Two unequal rooms joined by three doors

The hard box 0 < x < 11, 0 < y < 6 has a thin hard wall at x = 6, open for 0 < y < 1, 2 < y < 3 and 4 < y < 6. Bound the lowest levels of the continuum −∇².

Bounds, including those on the lowest level's shift, are rounded outwards (lower ones down, upper ones up). Gaps, percentages and the shift come from the printed numbers.

Without the wall, the first levels are 157π²/4356 = 0.3557 and 265π²/4356 = 0.6004. With the doors shut, the first is π²/18 = 0.548311. At energy E, the mode sin qy with q = mπ/6 has κ = √(q² − E), and with unit value at the wall and zero at both ends, its slope drops there by D = κ(coth 6κ + coth 5κ).

Weinstein's method lowers the levels by relaxing ψ = 0 on the wall to the single condition ∫gψ dy = 0. Take g = 5 on (1, 1.25), 4 on (1.25, 1.75), 11 on (1.75, 2), 12 on (3, 3.25), 6 on (3.25, 3.75) and 12 on (3.75, 4), so that G = ∫g sin qy dy = [5 cos(q) − cos(5q/4) + 7 cos(7q/4) − 11 cos(2q) + 12 cos(3q) − 6 cos(13q/4) + 6 cos(15q/4) − 12 cos(4q)]/q. At E = 0.531:

m | κ | D | G | G²/D ≤
1 | 0.50679811i | −5.7394 | 12.9587 | −29.25
2 | 0.7521 | 1.505 | 1.416 | 1.34
3 | 1.3915 | 2.783 | −2.443 | 2.15
4 | 1.9635 | 3.927 | 5.065 | 6.54
5 | 2.5145 | 5.029 | −2.155 | 0.93
6 | 3.056 | 6.112 | −8.231 | 11.09
7 | 3.592 | 7.184 | 0.212 | 0.01
8 | 4.125 | 8.250 | 3.581 | 1.56
9 | 4.6557 | 9.311 | 0.687 | 0.06
10 | 5.185 | 10.37 | 0.013 | 0.01

The later terms add at most 5.20, for a total of at most −0.36. A negative total means that the constraint removes the one level below E, so λ₁ ≥ 0.531. From above, let ψ solve −∇²ψ = Eψ in each room. Across the doors it is piecewise linear, with 0 at the ends and 1 at 0.5, 6 at 2.5, 6 at 4.5 and 5 at 5. Its transform is F = [4 sin(q/2) − 2 sin(q) − 12 sin(2q) + 24 sin(5q/2) − 12 sin(3q) − 12 sin(4q) + 14 sin(9q/2) + 3 sin(5q)]/q². At E = 0.537:

m | κ | D | F | F²D ≤
1 | 0.51268345i | −8.6026 | 6.6837 | −384.2
2 | 0.7481 | 1.497 | −3.949 | 23.4
3 | 1.3894 | 2.779 | 3.549 | 35.1
4 | 1.962 | 3.924 | −4.9358 | 95.6
5 | 2.5133 | 5.027 | 1.380 | 9.6
6 | 3.055 | 6.110 | 4.255 | 110.7
7 | 3.591 | 7.182 | −0.678 | 3.4
8 | 4.124 | 8.248 | −0.740 | 4.6
9 | 4.655 | 9.310 | −0.776 | 5.7
10 | 5.184 | 10.37 | 0.158 | 0.3

The later terms add at most 87.7, for a total of at most −8.1. This has the sign of ∫|∇ψ|² − Eψ², so λ₁ ≤ 0.537. With several functions of each kind the sums become matrices, whose negative eigenvalues count the levels. The first row below starts afresh, with a constant g on each piece of wall and a single hat function in each door, and later rows subdivide these, most finely near the wall's tips.

functions g, ψ | λ₁ | λ₂ | λ₃ | λ₄ | λ₁'s gap/shift | time
2, 3 | 0.5291 to 0.5385 | 0.6448 to 0.6545 | 1.277 to 1.320 | 1.337 to 1.358 | 61% | 0.1 s
8, 8 | 0.5312 to 0.5347 | 0.6468 to 0.6502 | 1.287 to 1.300 | 1.348 to 1.354 | 23% | 0.1 s
16, 18 | 0.53239 to 0.53326 | 0.6478 to 0.6488 | 1.291 to 1.295 | 1.349 to 1.352 | 5.6% | 0.2 s
36, 42 | 0.532770 to 0.532839 | 0.6482 to 0.6484 | 1.292 to 1.294 | 1.350 to 1.351 | 0.45% | 0.5 s

The shift of λ₁ from the shut room is 0.01547 to 0.01555, and the table divides by the first. That is 8.0% of what removing the wall would give, with 67% of it open.